Nine impenetrable particles of unequal masses

Point particles of masses 3, 2, 4, 4, 3, 1, 1, 2 and 4 keep that order in a hard box of length 1. H = −Σ(1/mᵢ)∂ᵢ², and ψ vanishes at every contact, so this is a billiard in a 9-simplex. Bound its ground energy E, in units of π².

Bounds are rounded outwards (lower ones down, upper ones up). Percentages come from the printed bounds.

Equal masses m are free fermions with E = 285/m, and adding mass lowers E, so 285/4 ≤ E ≤ 285.

Let s₀, …, s₉ be the gaps. Their product φ is positive, and its local energy Hφ/φ, whose minimum is a lower bound (Barta), is 2/(3s₀s₁) + 1/(s₁s₂) + 1/(2s₂s₃) + 1/(2s₃s₄) + 2/(3s₄s₅) + 2/(s₅s₆) + 2/(s₆s₇) + 1/(s₇s₈) + 1/(2s₈s₉). Apply AM–GM with the weights (6, 6, 4, 5, 5, 8, 8, 5, 6)/53. The resulting monomial is least at s = (6, 12, 10, 9, 10, 13, 16, 13, 11, 6)/106, so π²E ≥ 8×53³/(6¹²·8¹⁶·9⁹·10²⁵·11¹¹·12¹⁸·13²⁶·15⁵·16²⁰·18⁶·20⁵·24⁶)^(1/53), or E ≥ 76.47.

Dropping the kinetic energy of every (k + 1)-th particle turns it into a wall that may stand anywhere. A block between walls costs e/length², and by Hölder the blocks together cost at least (Σ∛e)³. Unequal blocks are triangles and tetrahedra, certified by finite elements. Their e and all cube roots are rounded down.

k | frozen particles | blocks' masses and e | cost
1 | 1, 3, 5, 7, 9 | (2) 1/2; (4) 1/4; (1) 1; (2) 1/2 | (0.793 + 0.629 + 1 + 0.793)³ ≥ 33.23
1 | 2, 4, 6, 8 | (3) 1/3; (4) 1/4; (3) 1/3; (1) 1; (4) 1/4 | (0.693 + 0.629 + 0.693 + 1 + 0.629)³ ≥ 48.38
2 | 1, 4, 7 | (2, 4) 1.821; (3, 1) 3.111; (2, 4) 1.821 | (1.221 + 1.459 + 1.221)³ ≥ 59.36
2 | 2, 5, 8 | (3) 1/3; (4, 4) 5/4; (1, 1) 5; (4) 1/4 | (0.693 + 1.077 + 1.709 + 0.629)³ ≥ 69.32
2 | 3, 6, 9 | (3, 2) 2.062; (4, 3) 1.450; (1, 2) 3.643 | (1.272 + 1.131 + 1.538)³ ≥ 61.20
3 | 1, 5, 9 | (2, 4, 4) 4.581; (1, 1, 2) 11.25 | (1.660 + 2.240)³ ≥ 59.31
3 | 2, 6 | (3) 1/3; (4, 4, 3) 3.888; (1, 2, 4) 7.518 | (0.693 + 1.572 + 1.958)³ ≥ 75.31
3 | 3, 7 | (3, 2) 2.062; (4, 3, 1) 6.752; (2, 4) 1.821 | (1.272 + 1.890 + 1.221)³ ≥ 84.20
3 | 4, 8 | (3, 2, 4) 4.873; (3, 1, 1) 10.12; (4) 1/4 | (1.695 + 2.163 + 0.629)³ ≥ 90.33

Each particle moves in k of its k + 1 rows, so E ≥ 33.23 + 48.38 ≥ 81.61, E ≥ (59.36 + 69.32 + 61.20)/2 ≥ 94.94 and E ≥ (59.31 + 75.31 + 84.20 + 90.33)/3 ≥ 103.0. From above, try Πsᵃ, with a power a for each gap.

gap | adjacent Σ1/m | a | Σ(1/m)/(2a − 1) | mean s
s₀ | 1/3 | 1 | 1/3 | 3/39 = 0.077
s₁ | 1/3 + 1/2 = 5/6 | 3/2 | 5/12 | 4/39 = 0.103
s₂ | 1/2 + 1/4 = 3/4 | 3/2 | 3/8 | 4/39 = 0.103
s₃ | 1/4 + 1/4 = 1/2 | 5/4 | 1/3 | 3.5/39 = 0.090
s₄ | 1/4 + 1/3 = 7/12 | 5/4 | 7/18 | 3.5/39 = 0.090
s₅ | 1/3 + 1 = 4/3 | 7/4 | 8/15 | 4.5/39 = 0.115
s₆ | 1 + 1 = 2 | 2 | 2/3 | 5/39 = 0.128
s₇ | 1 + 1/2 = 3/2 | 7/4 | 3/5 | 4.5/39 = 0.115
s₈ | 1/2 + 1/4 = 3/4 | 3/2 | 3/8 | 4/39 = 0.103
s₉ | 1/4 | 1 | 1/4 | 3/39 = 0.077

With Σ(2a + 1) = 39 and the fourth column's sum, Dirichlet's integral gives π²E ≤ 38×37×(769/180)/4. A polynomial factor improves on it:

degree | terms | E ≤ | excess over 103.0 | time
0 | 1 | 152.2 | 48% | 7 ms
1 | 10 | 150.4 | 46% | 8 ms
2 | 55 | 139.4 | 35% | 10 ms
3 | 220 | 135.9 | 32% | 0.1 s

So 103.0 ≤ E ≤ 135.9, where the lower bound is that of k = 3. The last trial state has the mean gaps (0.075, 0.100, 0.097, 0.086, 0.091, 0.120, 0.138, 0.124, 0.099, 0.070).